Thermal magnetization of the spin-½ anisotropic XY ferromagnet in a field on the chain with third neighbours at T = 6

The infinite chain with third neighbours has a site at each integer. Sites that differ by 1 share a bond of type 1, and those that differ by 3 share a bond of type 2. Each site has Pauli matrices X, Y, Z, and H is the sum of −2 XᵢXⱼ − YᵢYⱼ over bonds of type 1, −XᵢXⱼ − (1/2) YᵢYⱼ over bonds of type 2 and −2 Zᵢ over sites. Bound ⟨Z₁⟩, where spin 1 is on the site at 0, in any equilibrium state at temperature T = 6 that has all of H's symmetries.

Bounds are rounded outwards (lower ones down, upper ones up), unless marked "about". Gaps come from the printed numbers.

In equilibrium no local operator a can lower the free energy, which gives the energy–entropy balance ⟨a†[H,a]⟩/T ≥ ⟨a†a⟩ ln(⟨a†a⟩/⟨aa†⟩). The right side is convex, and so at least its tangent (1 + t)⟨a†a⟩ − c⟨aa†⟩ whenever c ≥ eᵗ.

Let spins 2, 3, 4, 5, 6, 7 and 8 be those at positions 1, −1, 3, −3, 2, 4 and −2. Then [H, X₁] = 2iZ₁Y₂ + 2iZ₁Y₃ + iZ₁Y₄ + iZ₁Y₅ − 4iY₁ and [H, Z₁] = 4iY₁X₂ + 4iY₁X₃ − 2iX₁Y₂ − 2iX₁Y₃ + 2iY₁X₄ + 2iY₁X₅ − iX₁Y₄ − iX₁Y₅, and so on. Symmetry, with complex conjugation, reduces the averages needed below to m₁ = ⟨Z₁⟩, m₂ = ⟨X₁X₂⟩, m₃ = ⟨Y₁Y₂⟩, m₄ = ⟨Y₁Y₄⟩, m₅ = ⟨X₁X₄⟩, m₆ = ⟨Z₁Z₂⟩, m₇ = ⟨Z₁Y₂Y₃⟩, m₈ = ⟨Z₁Y₂Y₅⟩, m₉ = ⟨Z₁Y₂Y₄⟩, m₁₀ = ⟨Z₁X₂X₃⟩, m₁₁ = ⟨Z₁X₂X₅⟩ and m₁₂ = ⟨Z₁X₂X₄⟩. Each inequality is scaled to whole numbers.

For a lower bound:
a = X₂ + iY₂ has ⟨a†a⟩ = 2 − 2m₁, ⟨aa†⟩ = 2 + 2m₁ and ⟨a†[H,a]⟩ = −8 + 8m₁ + 8m₂ + 4m₃ + 2m₄ + 4m₅, and with t = 1/2, c = 5/3 gives −3 + 23m₁ + 4m₂ + 2m₃ + m₄ + 2m₅ ≥ 0.
As no m exceeds 1 in size, m₁ ≥ −6/23, about −0.261.

For an upper bound:
a = X₂ − iY₂ + X₁ − iY₁ has ⟨a†a⟩ = 4 + 4m₁ + 2m₂ + 2m₃, ⟨aa†⟩ = 4 − 4m₁ + 2m₂ + 2m₃ and ⟨a†[H,a]⟩ = 16 + 4m₁ + 24m₂ + 16m₃ + 4m₄ + 8m₅ − 12m₆ − 4m₇ − 2m₈ − 2m₉ − 8m₁₀ − 4m₁₁ − 4m₁₂, and with t = 1, c = 11/4 gives 34 − 110m₁ + 33m₂ + 25m₃ + 4m₄ + 8m₅ − 12m₆ − 4m₇ − 2m₈ − 2m₉ − 8m₁₀ − 4m₁₁ − 4m₁₂ ≥ 0.
a = X₂ − iY₂ − X₁ + iY₁ has ⟨a†a⟩ = 4 + 4m₁ − 2m₂ − 2m₃, ⟨aa†⟩ = 4 − 4m₁ − 2m₂ − 2m₃ and ⟨a†[H,a]⟩ = 16 + 28m₁ + 8m₂ + 4m₄ + 8m₅ + 12m₆ + 4m₇ + 2m₈ + 2m₉ + 8m₁₀ + 4m₁₁ + 4m₁₂, and with t = 3/2, c = 9/2 gives 32 − 70m₁ − 8m₂ − 12m₃ + 2m₄ + 4m₅ + 6m₆ + 2m₇ + m₈ + m₉ + 4m₁₀ + 2m₁₁ + 2m₁₂ ≥ 0.
Added with weights 1, 2, these make 98 − 250m₁ + 17m₂ + m₃ + 8m₄ + 16m₅ ≥ 0. As no m exceeds 1 in size, m₁ ≤ 14/25, about 0.560.

Imposing this for every a on k connected sites, at 12 equally spaced t up to ±1.375, with stationarity and positive density matrices on k + 1 sites, is a semidefinite program. Gaps are relative to a 14-site cluster's uncertified 0.28.
k | shapes of k sites | unknown averages | m₁ ≥ | m₁ ≤ | gap | time
1 | 1 | 7 | −0.169 | 0.517 | 245% | 0.2 s
2 | 2 | 40 | 0.105 | 0.421 | 113% | 0.3 s
3 | 4 | 298 | 0.158 | 0.381 | 80% | 13 s

At k = 3, the range is [−0.957, 0.957] without the balance inequalities, [0.134, 0.561] with only the negative t, [0.150, 0.381] with only the positive t, and [0.151, 0.390] with four t up to ±1.125. Leaving out stationarity gives [0.155, 0.385]. At other temperatures, with the t spaced to suit, it is [0.075, 0.090] at T = 24, [0.128, 0.189] at T = 12, [0.107, 0.580] at T = 3 and [0.096, 0.687] at T = 3/2.